Four strictly correlated electrons in a dome-shaped dot with a Gaussian core

In the continuous plane, four electrons have a density ρ that is the sum of a part ∝ exp(−r²), holding 1, and a part ∝ (1 − r²/16)² for r < 4, holding 3. Pairs at distance d repel with w = 1/d. V is the least mean repulsion of any plan, a joint distribution of the 4 positions with density ρ.

Bounds on V are rounded outwards (lower ones down, upper ones up), and percentages come from the printed numbers.

A first bound uses only ∫r²ρ = 1·1 + 3·4 = 13. As Σ_{i<j} d² = 4Σ|r_i|² − |Σr_i|², the mean d² of the 6 pairs is at most (2/3)·13 ≈ 8.67, and since w is falling and convex in d², V is at least 6 times w at that d²: V ≥ 2.03.

Upper bounds. The mean number N(r) within r is 1, 2, … at r = 0.907, 1.51, 2.22. Cut ρ into 1600 thin annuli of equal weight, deal them into 400 equally likely configurations, optimize each one's angles and rotate it at random. Placing electrons at N(r) = t, 1 + t, 2 + t, … for 0 < t < 1 gives V ≤ 2.47426, the zigzag t, 2 − t, 2 + t, 4 − t gives 2.42483, and annealing the deal gives 2.41934 (2 s).

Lower bounds. Suppose w ≥ g = u(r) + u(r′) + Σ_{l≤L} K_l(r, r′) cos lθ at all radii and mutual angles θ, where each kernel K_l is positive semidefinite. Summed over all pairs and self-pairs, its term is a sum of squared multipole moments, which average at least those of ρ (zero for l > 0). So V ≥ 3∫ρu + ½∬ρρK₀ − ½Σ∫ρK_l(r, r). A semidefinite program finds g in 18 radial splines, and interval arithmetic checks it everywhere, lowering it slightly where needed. Gaps to the best plan are relative to its repulsion:
L | unknowns | V ≥ | gap | time | g at r = r′ = 1.5
0 | 171 | 2.08502 | 14% | 4 s | 0.333
1 | 342 | 2.40786 | 0.47% | 6 s | 0.459 + 0.151 cos θ
2 | 513 | 2.41866 | 0.028% | 6 s | 0.492 + 0.190 cos θ + 0.026 cos 2θ
3 | 684 | 2.41883 | 0.021% | 7 s | 0.490 + 0.190 cos θ + 0.024 cos 2θ
Terms of g under 0.0005 in size are left out.

So 2.41883 ≤ V ≤ 2.41934. What follows is uncertified.

The bound's derivative approximates the Kantorovich potential v = δV/δρ; a trap −v would balance the repulsion. The last three columns are averages over the best plan, for an electron at r and for the count within r:
r | N(r) | ρ | v − v(3.1) | r² × outward force | distance to nearest neighbour | count's variance
0.37 | 0.20 | 0.45 | 1.09 | 0.04 | 1.7 | 0.16
0.67 | 0.61 | 0.37 | 0.981 | 0.18 | 1.8 | 0.24
0.91 | 1.01 | 0.30 | 0.874 | 0.39 | 1.8 | 0.08
1.1 | 1.33 | 0.25 | 0.782 | 0.59 | 1.8 | 0.22
1.4 | 1.83 | 0.18 | 0.635 | 0.98 | 1.7 | 0.14
1.6 | 2.14 | 0.15 | 0.537 | 1.23 | 1.9 | 0.21
1.9 | 2.58 | 0.12 | 0.401 | 1.55 | 2.0 | 0.24
2.2 | 2.97 | 0.090 | 0.280 | 1.81 | 2.2 | 0.12
2.6 | 3.42 | 0.060 | 0.142 | 2.13 | 2.4 | 0.24
3.1 | 3.81 | 0.029 | 0 | 2.45 | 2.9 | 0.15

How closely the rounded series for g follow w at r = r′ = 1.5:
θ | w | L = 1 | L = 2 | L = 3
15° | 2.554 | 0.605 | 0.698 | 0.694
30° | 1.288 | 0.590 | 0.670 | 0.667
45° | 0.871 | 0.566 | 0.626 | 0.624
60° | 0.667 | 0.535 | 0.574 | 0.573
75° | 0.548 | 0.498 | 0.519 | 0.518
90° | 0.471 | 0.459 | 0.466 | 0.466
105° | 0.420 | 0.420 | 0.420 | 0.420
120° | 0.385 | 0.384 | 0.384 | 0.383
150° | 0.345 | 0.328 | 0.340 | 0.337
180° | 0.333 | 0.308 | 0.328 | 0.324

Each program's dual is a relaxed pair distribution. In any plan 4 + 2⟨Σ_{i<j} cos lθ⟩ is a mean square, but these distributions need to keep it nonnegative only for l ≤ L:
l | L = 1 | L = 2 | L = 3 | plan
1 | 0.2 | 0.3 | 0.3 | 0.3
2 | −4 | 0.3 | 0.4 | 0.3
3 | 11 | 3 | 4 | 3
4 | 6 | 7 | 7 | 7
5 | −1.3 | 1.4 | 1.7 | 2.1
6 | 6 | 5 | 2.7 | 3

Some of the plan's configurations, as radii and angles from the outermost, with their repulsion before rounding:
2.3 at 0°, 2.1 at 136°, 1.5 at 248°, 0.26 at 59°: repulsion 2.42
2.7 at 0°, 1.8 at 150°, 1.3 at 255°, 0.45 at 53°: repulsion 2.43
2.9 at 0°, 1.7 at 159°, 1.2 at 263°, 0.60 at 56°: repulsion 2.43
3.0 at 0°, 1.6 at 168°, 1.1 at 272°, 0.73 at 64°: repulsion 2.42
2.3 at 0°, 2.3 at 180°, 0.85 at 270°, 0.85 at 90°: repulsion 2.43